39 particles with the screened vortex repulsion K₀(2r) in a periodic 2D cell

39 identical classical particles lie in a periodic cell of area 39, which is a √3 : 2 rectangle. They and their images interact by v(r) = K₀(2r). Enclose e₀, the least value of the energy per particle e.

Bounds, including those on the frustration, are rounded outwards (lower ones down, upper ones up). Gaps come from the printed bounds.

The edges are 5.812, 6.711, and the wave exp(2πik·x) with indices (n₁ n₂) has k² = q/135.1, where q = 4n₁² + 3n₂². Take Ewald's split v = s + w with s = ∫ exp(−τr²) exp(−1/τ) dτ/(2τ) over τ > π, and let a hat denote the Fourier transform. Then e = b + ½ Σ s(r) + ½ Σ m ŵ(k). The first sum is over a particle's partners and images, averaged over particles, and the second over k ≠ 0, with m = |Σ exp(2πik·x)|²/1521. The constant is b = [ŵ(0) − w(0)]/2 = 0.355735. Both sums are nonnegative, so e₀ ≥ 0.3557.

A Bravais lattice fits if its reciprocal basis has integer indices with determinant ±39. The best found are:
basis | q | first three r (partners) | ½ Σ s | ½ Σ m ŵ | e, at most
(5 −4) (1 7) | 148, 151 | 1.047 (2), 1.057 (2), 1.125 (2) | 0.00701 | 0.00752 | 0.37027
(3 6) (6 −1) | 144, 147 | 1.032 (2), 1.043 (2), 1.164 (2) | 0.00726 | 0.00781 | 0.37081
(4 5) (3 −6) | 139, 144 | 1.014 (2), 1.032 (2), 1.214 (2) | 0.00767 | 0.00825 | 0.37166
(5 −3) (3 6) | 127, 144 | 0.97 (2), 1.032 (2), 1.385 (2) | 0.008787 | 0.009497 | 0.37402
None of 304 numerical descents beats the first.

Following Delsarte and Yudin, move a function g(x) = Σ g_k cos(2πk·x)/39 from the first sum to the second. Both stay nonnegative if g lies below s summed over images and g_k ≥ −ŵ(k), and the bound rises by [g₀ − g(0)]/2. Linear programs find g, and Taylor bounds on boxes prove the inequality. Gaps are relative to the 0.0145 between b and the upper bound. Unused waves have g_k = 0, so their ½ Σ m ŵ is dropped, which is listed for the best trial on the same scale. The relaxed (dual) optimum can give an unused wave an impossible m ≤ −0.002, and the first with k² < 5.5 is named.
q up to | waves | lower bound | gap | dropped | violated | seconds
43 | 40 | 0.3569 | 92% | 52% | m(3 2) = −0.55 | 0.2
84 | 78 | 0.36084 | 65% | 52% | m(2 5) = −0.39 | 0.3
151 | 142 | 0.36355 | 46% | 11% | m(1 8) = −0.0024 | 0.6
300 | 268 | 0.36994 | 2.3% | under 0.1% | m(7 6) = −0.27 | 1.2 (second of two passes)
448 | 416 | 0.37011 | 1.1% | under 0.1% | m(10 5) = −0.0040 | 1.8
679 | 612 | 0.37012 | 1.0% | under 0.1% | m(8 12) = −0.097 | 2.4
So 0.37012 ≤ e₀ ≤ 0.37027.

Some waves of the best certificate, with m averaged over those related by symmetry (uncertified; 0 means zero within the solvers' tolerance):
indices | number | q | k | ŵ | ŵ + g_k | m, relaxed | m, trial
(0 1) | 2 | 3 | 0.149 | 0.874 | 0.885 | 0 | 0
(1 0) | 2 | 4 | 0.172 | 0.806 | 0.816 | 0 | 0
(1 1) | 4 | 7 | 0.228 | 0.642 | 0.651 | 0 | 0
(1 6) | 4 | 112 | 0.911 | 0.00920 | 0.00297 | 0 | 0
(4 4) | 4 | 112 | 0.911 | 0.00920 | 0.00294 | 0 | 0
(2 6) | 4 | 124 | 0.958 | 0.00635 | 0.0012 | 0 | 0
(5 3) | 4 | 127 | 0.970 | 0.00580 | 0.00098 | 0 | 0
(4 5) | 4 | 139 | 1.014 | 0.00404 | 4.4×10⁻⁵ | 0 | 0
(3 6) | 4 | 144 | 1.032 | 0.00348 | 0 | 0.042 | 0
(6 0) | 2 | 144 | 1.032 | 0.00348 | 0 | 0.026 | 0
(0 7) | 2 | 147 | 1.043 | 0.00319 | 0 | 0.051 | 0
(6 1) | 4 | 147 | 1.043 | 0.00319 | 0 | 0.077 | 0
(5 4) | 4 | 148 | 1.047 | 0.00310 | 0 | 0.29 | 0.50
(1 7) | 4 | 151 | 1.057 | 0.00284 | 0 | 0.33 | 0.50
(6 2) | 4 | 156 | 1.075 | 0.00245 | 0 | 0.22 | 0
(2 7) | 4 | 163 | 1.098 | 0.00200 | 0 | 0.13 | 0
(6 3) | 4 | 171 | 1.125 | 0.00159 | 0 | 0.14 | 0.50
(4 6) | 4 | 172 | 1.128 | 0.00154 | 0 | 0.10 | 0
(5 5) | 4 | 175 | 1.138 | 0.00142 | 0 | 0.15 | 0
(3 7) | 4 | 183 | 1.164 | 0.00113 | 0.00022 | 0 | 0
Over all waves, and from unrounded values, the trial's ½ Σ (ŵ + g_k) m is under 1% of the gap, and its pairs' s − g is the rest.

The infinite triangular crystal has e = 0.369938. This cell provably frustrates it, by between 0.00018 and 0.00034 per particle.